A Landau-level droplet of six spin-polarized fermions at L = 25 with V₁ and V₃ repulsion: bounds from smaller clusters

Six spin-polarized fermions in the plane are restricted to one Landau level, with orbitals of angular momentum 0, 1, 2, … and total angular momentum L = 25, which leaves 35 states. A pair of relative angular momentum m (odd) has the energy V_m = 1 at m = 1, 0.25 at m = 3 and 0 beyond. Bound the least interaction energy E.

Bounds are rounded outwards (lower ones down, upper ones up), the certificate's constant down, and the first term of each S(x) up. Gaps come from the printed numbers.

The energy is Σ V_m n_m, where n_m ≥ 0 is the mean number of pairs with that m, so conditions on the n_m bound it from below. The m of the 15 pairs sum to 6/2 times the part of L that isn't in the centre of mass, so Σ m n_m ≤ 6·25/2 = 75, a mean m ≤ 5. That allows n₅ = 15, so it gives only E ≥ 0.

The guiding-centre structure factor at wave number √x is a mean square. Averaged over directions, that says S(x) = 3 exp(x/2) + Σ n_m L_m(x) ≥ 0, with Laguerre's L_m. With the first term rounded up, that optimum has S(0.7) ≈ 4.26 + 15·(−0.573) ≈ −4.3. Imposing it at 19 points up to x = 5 gives 3.14, at n₁ ≈ 0.791, n₃ ≈ 9.43, n₉ ≈ 3.32 and n₁₁ ≈ 1.46 (rounded afterwards). The rounded certificate is V_m ≥ 0.9236 − 0.098 m + 0.19 L_m(0.7) + 0.57 L_m(0.8) for m = 1, 3, …, 25, so E ≥ 15·0.9236 − 0.098·75 − 0.19·4.26 − 0.57·4.48 ≥ 3.14.

Clusters give another bound. Let e_k(M) be the least energy of k particles with angular momentum M. Any k of the six have the same energy per pair as the whole, and a mean internal M ≤ 25(k − 1)/5, so the lower convex hull of e_k over all M ≤ 25 bounds that energy. Only M near the mean are listed, but the hull also takes in the others, bounded by diagonalization or by the hull for k − 1.
k = 3, mean M ≤ 10: for M = 5 to 15, e₃ ≥ 1.7812, 1.0312, 1.0312, 1.0078, 0.3377, 0.3377, 0.3377, 0.0757, 0.0757, 0.0757, 0. The hull rests on M = 9 and 12, so E ≥ (15/3)·[(2/3)·0.3377 + (1/3)·0.0757] ≥ 1.25.
k = 4, mean M ≤ 15: for M = 10 to 20, e₄ ≥ 2.1759, 2.1759, 1.8916, 1.7468, 1.1318, 1.1318, 1.1009, 1.0927, 0.5133, 0.5133, 0.4966. The hull rests on M = 14 and 18, so E ≥ (15/6)·[(3/4)·1.1318 + (1/4)·0.5133] ≥ 2.44.
k = 5, mean M ≤ 20: for M = 15 to 25, e₅ ≥ 3.5592, 3.5592, 3.416, 2.784, 2.7429, 2.2654, 2.2654, 1.9401, 1.9257, 1.8592, 1.3589. The hull rests on M = 20, so E ≥ (15/10)·2.2654 ≥ 3.39.

From above, the best single configuration, in the orbitals 0, 3, 4, 5, 6, 7, has n₁, n₃, …, n₁₅ ≈ 3.54, 4.19, 2.07, 1.81, 1.88, 1.10, 0.42, 0 and, from all its unrounded n_m, E ≤ 4.60. Diagonalization gives 2.79, 4.66, 2.88, 1.73, 1.31, 0.92, 0.49, 0.19 and E ≤ 3.96.
bound | largest matrix | E ≥ | gap/3.96 | time
pairs | 1 | 0.00 | 100% | –
pairs and S(x) | 1 | 3.14 | 21% | 7 ms
k = 3 | 19 | 1.25 | 68% | 9 ms
k = 4 | 47 | 2.44 | 38% | 10 ms
k = 5 | 84 | 3.39 | 14% | 20 ms

For L = 22 to 27, the best of these methods, rerun at each L, put E in [4.32, 5.12], [4.01, 4.82], [3.70, 4.54], [3.39, 3.96], [3.18, 3.96], [2.96, 3.61].